Weighted cluster bounds for the spinless t–V model on the hyperhoneycomb lattice at n = 3/8

Spinless fermions move on an infinite three-dimensional lattice with sites A, B, C and D in each cell. Each cell's bonds, with the far end's cell offset in brackets, are of two types:
  α (zigzag chains): A–B, C–D, B–A(1,0,0), D–C(0,1,0), with t = 1
  β (between chains): B–C, D–A(0,0,1), with t = 1.5
Each site has three bonds.

  H = Σ_bonds [−t T_ij + V n_i n_j],

with T_ij = c†_i c_j + h.c. and n_i = c†_i c_i. Here V = 2. There are n = 3/8 fermions per site, or 3/2 per cell, and e is the ground-state energy per site. How well do clusters of 2 to 14 sites bound e from below?

Bounds are rounded outwards (lower ones down, upper ones up). Unless stated otherwise, gaps and percentages come from the printed numbers.

Single bonds. Sharing each site's terms equally among its bonds writes H − μ Σ n_i, with μ = −3, as a sum of two-site operators h.
  α, 4 per cell: h = −T_12 + 2 n_1 n_2 + (n_1 + n_2). With N = 0 to 2 fermions the lowest levels are 0, 0 and 4.
  β, 2 per cell: h = −1.5 T_12 + 2 n_1 n_2 + (n_1 + n_2). The levels are 0, −0.5 and 4.
A cell has ⟨Σ n_i⟩ = 1.5, so e ≥ [4 × (0) + 2 × (−0.5) − 3 × 1.5]/4 = −1.3750.

Upper bounds come from trial states. Uncorrelated sites, filled at random, have energy 27/64. A Hartree–Fock state in a doubled cell (densities that differ by up to 0.39 on equivalent sites) gives e ≤ −0.5962. Separate rods holding 5/6 of the bonds, in matrix-product states of bond dimension 50, give e ≤ −0.5773. A gap is the distance from a lower bound to −0.5962, relative to the energy 27/64 + 0.5962 ≈ 1.0181 gained over the uncorrelated sites.

Anderson's clusters. Averaging a ground state over the lattice's symmetries keeps its energy and gives equivalent terms equal means. All sites are equivalent. So if a cluster operator h has the same total coefficient, for each type of term, as one cell of H − μ Σ n_i, then 4e − 1.5μ = ⟨h⟩, which is at least the lowest level λ of h over all sectors of particle number. Each bound has its own best μ, and a cluster's means refer to a mixture of the lowest states of h with the right density. The table gives the lower bound on e when each total is shared equally, and when the shares are optimized. Sites are named by position, so B100 is site B of cell (1,0,0).
row | sites | shape | bonds | largest sector | equal weights | optimized | gap | seconds
(a) | A000 B000 C000 | path | 1α 1β | 3 | −1.1899 | −1.1563 | 55% | <0.1
(b) | B000 C000 D000 A001 | path | 1α 2β | 6 | −1.0745 | −1.0415 | 44% | <0.1
(c) | A000 B000 C000 A100 | star | 2α 1β | 6 | −0.8822 | −0.8668 | 27% | <0.1
(d) | B000 C000 D000 B010 C010 | path | 2α 2β | 10 | −1.0172 | −1.0051 | 40% | <0.1
(e) | A001 B001 C001 D100 A101 | tree | 2α 2β | 10 | −0.9365 | −0.8349 | 23% | <0.1
(f) | B000 C000 D000 A001 B010 C010 | tree | 2α 3β | 20 | −0.8870 | −0.8254 | 23% | <0.1
(g) | A001 B001 C001 D100 A101 B101 | tree | 3α 2β | 20 | −0.8892 | −0.8143 | 21% | <0.1
(h) | B000 C000 D000 A001 B001 B010 C010 | tree | 3α 3β | 35 | −0.9617 | −0.8161 | 22% | <0.1
(i) | A001 B001 C001 D100 A101 B101 C101 | tree | 3α 3β | 35 | −0.8805 | −0.7974 | 20% | 0.1
(j) | B000 C000 D000 A001 B010 C010 D010 A011 | tree | 3α 4β | 70 | −0.8425 | −0.7914 | 19% | <0.1
(k) | A001 B001 C001 D100 A101 B101 C101 A201 | tree | 4α 3β | 70 | −0.8931 | −0.7734 | 17% | 0.1
(l) | B000 C000 D000 A001 B001 B010 C010 D100 A101 | tree | 4α 4β | 126 | −0.9272 | −0.8155 | 22% | 0.4
(m) | A001 B001 C001 D100 A101 B101 C101 D200 A201 | tree | 4α 4β | 126 | −0.8459 | −0.7702 | 17% | 0.3
(n) | B000 C000 D000 A001 B001 A100 B100 C100 D100 A101 | 10-ring | 6α 4β | 252 | −0.8838 | −0.8744 | 27% | 0.1
(o) | A001 B001 C001 D100 A101 B101 C101 D200 A201 B201 | tree | 5α 4β | 252 | −0.8537 | −0.7603 | 16% | 0.4
(p) | B001 C001 D001 A002 B002 C002 D100 A101 B101 C101 D101 A102 | 10-ring, two dangling sites | 6α 6β | 924 | −0.8574 | −0.8092 | 21% | 0.7
(q) | A001 B001 C001 D100 A101 B101 C101 D200 A201 B201 C201 A301 | tree | 6α 5β | 924 | −0.8348 | −0.7534 | 15% | 1
(r) | B001 C001 D001 A002 B002 C002 B011 C011 D100 A101 B101 C101 D101 A102 | 10-ring, four dangling sites | 7α 7β | 3432 | −0.8540 | −0.7870 | 19% | 11
(s) | A001 B001 C001 D100 A101 B101 C101 D200 A201 B201 C201 D300 A301 B301 | tree | 7α 6β | 3432 | −0.8213 | −0.7488 | 15% | 5
With equal weights (d), (e), (f), (g), (h), (k), (l), (m), (n), (o), (p) and (r) each lose to some smaller cluster. Optimized, (g) with 6 sites beats every equal-weight row. At equal size, optimized (o) beats (n), (q) beats (p) and (s) beats (r) despite having fewer bonds.

Number the sites as listed, from 1. Row (a) has bonds α 12, β 23. Its optimized weights, at μ = 0.51, round to
  h = −4 T_12 − 3 T_23 + 8 n_1 n_2 + 4 n_2 n_3 − 0.88 n_1 + 0.73 n_2 − 1.89 n_3.
With 0, 1, 2, … fermions the lowest levels are about 0.00, −5.390, −5.393, 9.96. The proved minimum gives e ≥ [−5.3931 + 0.51 × 1.5]/4 ≥ −1.1571. A separate certificate, not shown, has less rounded coefficients, and its own minimum over all particle numbers gives −1.1563.

Row (f) has bonds α 23 36, β 12 34 56. Its optimized weights, at μ = 0.45, round to
  h = −4(T_23 + T_36)/2 − 0.8(T_12 + T_56)/2 − 2.2 T_34 + 8(n_2 n_3 + n_3 n_6)/2 + 2.41(n_1 n_2 + n_5 n_6)/2 + 1.59 n_3 n_4 + 0.18(n_1 + n_5)/2 − 1.38(n_2 + n_6)/2 − 0.13 n_3 − 0.47 n_4.
The levels are about 0.00, −3.975, −3.976, −3.977, −2.83, −0.95, 10.20. The proved minimum gives e ≥ [−3.9766 + 0.45 × 1.5]/4 = −0.8254.

Row (g) has bonds α 12 25 56, β 23 45. Its optimized weights, at μ = 0.6, round to
  h = −1.31(T_12 + T_56)/2 − 2.69 T_25 − 3(T_23 + T_45)/2 + 5.45(n_1 n_2 + n_5 n_6)/2 + 2.55 n_2 n_5 + 4(n_2 n_3 + n_4 n_5)/2 − 1.83(n_1 + n_6)/2 − 0.14(n_2 + n_5)/2 − 0.43(n_3 + n_4)/2.
The levels are about 0.00, −3.59, −4.157, −4.159, −4.03, −0.61, 9.60. The proved minimum gives e ≥ [−4.1590 + 0.6 × 1.5]/4 ≥ −0.8148. A separate certificate with less rounded coefficients gives −0.8143.

Row (m) has bonds α 12 25 56 69, β 23 45 67 89. In its certificate, at μ = 0.46, h is the sum over rows of the coefficient times the average of the operators.
operators | equal share | mean at equal shares (uncertified) | optimized coefficient, rounded
T_ij on α bonds, total −4:
  T_12 | 1/4 | 0.72 | −0.38
  T_25 | 1/4 | 0.33 | −1.44
  T_56 | 1/4 | 0.38 | −1.54
  T_69 | 1/4 | 0.48 | −0.64
T_ij on β bonds, total −3:
  T_23 | 1/4 | 0.55 | −0.74
  T_45 | 1/4 | 0.61 | −1.28
  T_67 | 1/4 | 0.55 | −0.89
  T_89 | 1/4 | 0.77 | −0.09
n_i n_j on α bonds, total 8:
  n_1 n_2 | 1/4 | 0.01 | 1.44
  n_2 n_5 | 1/4 | 0.06 | 2.35
  n_5 n_6 | 1/4 | 0.03 | 2.65
  n_6 n_9 | 1/4 | 0.04 | 1.56
n_i n_j on β bonds, total 4:
  n_2 n_3 | 1/4 | 0.01 | 1.14
  n_4 n_5 | 1/4 | 0.04 | 1.22
  n_6 n_7 | 1/4 | 0.03 | 1.18
  n_8 n_9 | 1/4 | 0.03 | 0.46
n_i, total −1.84:
  n_1 | 1/9 | 0.33 | −0.44
  n_2 | 1/9 | 0.43 | −0.49
  n_3 | 1/9 | 0.20 | −0.19
  n_4 | 1/9 | 0.54 | 0.28
  n_5 | 1/9 | 0.28 | 0.08
  n_6 | 1/9 | 0.34 | −0.42
  n_7 | 1/9 | 0.36 | −0.2
  n_8 | 1/9 | 0.49 | −0.04
  n_9 | 1/9 | 0.40 | −0.42
The levels are about 0.00, −2.77, −3.71, −3.772, −3.770, −3.767, −3.30, −1.53, 2.17, 10.16. The proved minimum gives e ≥ [−3.7717 + 0.46 × 1.5]/4 ≥ −0.7705. A separate certificate with less rounded coefficients gives −0.7702. Equal weights let ⟨T_12⟩ exceed ⟨T_25⟩ by 0.39, and the optimum brings both to about 0.46.

Reweighting (m) gains 0.0757, or 30% of its gap at equal weights. By the unrounded bounds of separate runs, reweighting only T_ij gives 55% of that gain, only n_i gives 44% and only n_i n_j gives 26%. Reweighting all but T_ij gives 71%, all but n_i gives 81% and all but n_i n_j gives 97%.

The gap 0.1740 of (m) splits among the terms of H by the difference of their uncertified means:
term | coefficient per site | mean in the bound | in the best trial state | part of the gap
T_ij on α bonds | −1 | 0.4585 | 0.3465 | 0.112
T_ij on β bonds | −0.75 | 0.6007 | 0.5974 | 0.002
n_i n_j on α bonds | 2 | 0.0545 | 0.0835 | 0.058
n_i n_j on β bonds | 1 | 0.0298 | 0.0314 | 0.002

Result: −0.7488 ≤ e ≤ −0.5962, a gap of 15%. The lower bound comes from row (s), by a separate certificate that is not shown.